BC¹⁰⁺ at a bond length of 1: finding a lower bound with a short, complete proof

An electron moves around two fixed nuclei on the z axis: A, of charge 6, at z = −0.5, and B, of charge 5, at z = 0.5. Its distances are a from A and b from B. E is the ground-state energy. In atomic units, without the constant Coulomb energy between A and B,
  H = −∇²/2 + V, with V = −6/a − 5/b.
A large variational calculation gives a computed E, which guides the searches but is not used in the proofs. The task is to prove a lower bound without a basis set, and to find an upper bound.

Use the prolate spheroidal coordinates λ = a + b and μ = a − b, and let p = λ² − μ², so that λ ≥ 1, −1 ≤ μ ≤ 1 and V = 2μ/p − 22λ/p. The lowest state is unique and has no nodes, so it is a function of λ and μ. With Δ = ∇²,
  |∇λ|² = 4(λ² − 1)/p, |∇μ|² = 4(1 − μ²)/p, ∇λ·∇μ = 0, Δλ = 8λ/p, Δμ = −8μ/p.

The local energy of φ = exp(−S) is
  W = Hφ/φ = V + ΔS/2 − |∇S|²/2.
For any state ψ of this form, integration by parts gives ⟨ψ|H − W|ψ⟩ = ∫|∇ψ − ψ∇φ/φ|²/2 ≥ 0, so E ≥ inf W (Barta's inequality). Here S must be finite inside the region. It may have cusps, but no kink across a surface, which would add a delta function to W. To be checked by hand, the proof must be short, so allow at most 20 terms in the numerator of W minus a constant, as one fraction in λ and μ. Limits are for ε → 0⁺. Proved bounds are rounded outwards, the window comes from the printed bounds, and its percentage is rounded up.

A beam search adds simple terms to S one at a time, within that limit, with constants sized from the variational calculation. At each step it keeps up to three forms of S, judged by their gap to the computed E and the length of the numerator, and in all it tries about 35. The steps below retrace the winning form, and show in hindsight that all but the last fall short of the final bound. Each new term is compared with others that are picked afterwards, from those that do clearly worse, or from the best few of those that are too long for the search.

Start with S = αλ + βμ, for which
  W = −2α²(λ² − 1)/p − 2β²(1 − μ²)/p + 2(2α − 11)λ/p + 2(1 − 2β)μ/p.
A search over simple configurations finds a few that bound inf W from above.
  At λ = 1, μ = ε − 1 (at A), εW tends to C₁ = 2α + 2β − 12, which must not be negative.
  At λ = 1.2, μ = 1 (on the axis, 0.10 from B), W is W₁ = −2α² + 120α/11 − 100β/11 − 610/11.
So inf W ≤ W₁ + 50C₁/11 = −2α² + 20α − 110 = −60 − 2(α − 5)². Whatever the coefficients, that is at most −60.

Some candidates for a term γf, with all the coefficients optimized (computed):
  f | terms in the numerator | best γ | inf W
  ln(2 − μ²) | 13 | 1.3 | −27.0
  μ²/(3 + λ) | 24 | −5.3 | −25.3
  λμ² | 11 | −1.6 | −33.2
  ln(1 + μ²) | 13 | −2.4 | −23.8
  μ⁶ | 11 | −0.47 | −31.1
The winning form has f = ln(1 + μ²), for which Δf = (8(1 − 3μ²)/(1 + μ²) + 16(μ⁴ − μ²)/(1 + μ²)²)/p, so that S = αλ + βμ + γ ln(1 + μ²).
The optimum has α ≈ 3.15, β ≈ 0.500 and γ ≈ −2.38. To leave room to round the coefficients, aim for E ≥ −23.9.

Round the coefficients to fractions one at a time, optimizing the rest again. Repeat with larger denominators, and keep the shortest proof found. With S = 3.15λ + 0.5μ − 2.38 ln(1 + μ²),
  p(V + 23.9) = 23.9λ² − 22λ + 2μ − 23.9μ²
  pΔS/2 = 12.6λ − 2μ − 9.52(1 − μ²)/(1 + μ²) + 19.04μ²/(1 + μ²) + 19.04μ²(1 − μ²)/(1 + μ²)²
  p|∇S|²/2 = 19.845(λ² − 1) + 2(1 − μ²)(0.5 − 4.76μ/(1 + μ²))²
The variables separate, as p(W + 23.9) = F + G with
  F = 19.845 − 9.4λ + 4.055λ²
  G = −23.9μ² − 9.52(1 − μ²)/(1 + μ²) + 19.04μ²/(1 + μ²) + 19.04μ²(1 − μ²)/(1 + μ²)² − 2(1 − μ²)(0.5 − 4.76μ/(1 + μ²))²
Numerically, F is lowest near λ = 1.16, at 14.397, and G near μ = −1.00, at −14.380. As p > 0, it is enough to prove F ≥ 14.39 and G ≥ −14.39.
Clearing the denominators of F,
  N = 200(F − 14.39) = 1091 − 1880λ + 811λ²
Put λ = 1 + w, with w ≥ 0. Then
  N = 22 − 258w + 811w²
Rounding each coefficient down gives N ≥ 2Q, where
  Q = 11 − 130w + 405w²
    Its terms come closest to cancelling near w = 0.16, so try simple squares, including some that are small there, and choose among them by linear programming:
    = 11(1 − 6w)² + 2w + 9w²
Clearing the denominators of G,
  M = 2500(1 + μ²)²(14.39 + G) = 10925 + 23800μ − 7138μ² + 54813μ⁴ − 23800μ⁵ − 58500μ⁶
Put μ = 2v − 1, with 0 ≤ v ≤ 1. Then
  M = 100 + 101648v − 1271040v² + 5701984v³ − 11258992v⁴ + 10470400v⁵ − 3744000v⁶
    = 10600v(1 − v)²(2 − 11v + 9v²)² + 4(1 − v)(2 − 11v + 9v²)²(6 + 3775v) + 53670v⁴(1 − 4v)²(1 − v) + 60v³(1 − v) + 2v²(1 − v)²(65 + 18102v + 3540v² + 15v³) + 4 + 6v² + 90v⁷
In the final forms, every term is a product of squares and of factors that are nonnegative in the allowed ranges, so W ≥ −23.9 everywhere, and E ≥ −23.9.

For an upper bound, try ψ = P exp(−S), with S = αλ and P a polynomial. With the parameters optimized (computed), a constant polynomial gives −17.801. Add up to three more terms, one at a time, for as long as each closes at least 5% of the gap to the computed E and leaves the working short.
For the first of them, 10 candidates are tried. The best, and a few of those that do clearly worse, would give:
  λ³: −17.803
  μ²: −20.914
  λ: −17.803
Keep μ².
The other nine are tried for the next term, and are listed in the same way:
  μ³: −22.429
  λ³: −20.914
  λ²μ²: −20.914
  μ: −22.029
  λμ²: −20.914
Keep μ³.
The other eight are tried for the next term, and are listed in the same way:
  λμ: −22.777
  μ: −22.810
  λ²: −22.429
Keep μ.

Take S = 3λ and P = 1 + 6μ² − 5μ³ − 2μ. By the variational principle E ≤ ⟨WP² + |∇P|²/2⟩/⟨P²⟩, where ⟨X⟩ is the mean of X with weight exp(−2S). Here
  W = V + ΔS/2 − |∇S|²/2 = 2(9 − 5λ + μ − 9λ²)/p
  P² = 1 − 4μ + 16μ² − 34μ³ + 56μ⁴ − 60μ⁵ + 25μ⁶
  |∇P|²/2 = 2(4 − 48μ + 200μ² − 312μ³ + 21μ⁴ + 360μ⁵ − 225μ⁶)/p
The volume element is proportional to λ² − μ², with μ from −1 to 1 and λ from 1 to ∞. Every integrand is then a polynomial times exp(−kλ), and the integrals Aₙ of λⁿ exp(−kλ) obey Aₙ = A₀ + nAₙ₋₁/k.
With the exact means, ⟨P²⟩ ≈ 14.2115 and ⟨WP² + |∇P|²/2⟩ ≈ −323.922, which proves E ≤ −22.792.

Together, −23.9 ≤ E ≤ −22.792, a window of 1.108. The continuum starts at 0, so the state is bound, and the window is at most 4.9% of its binding energy.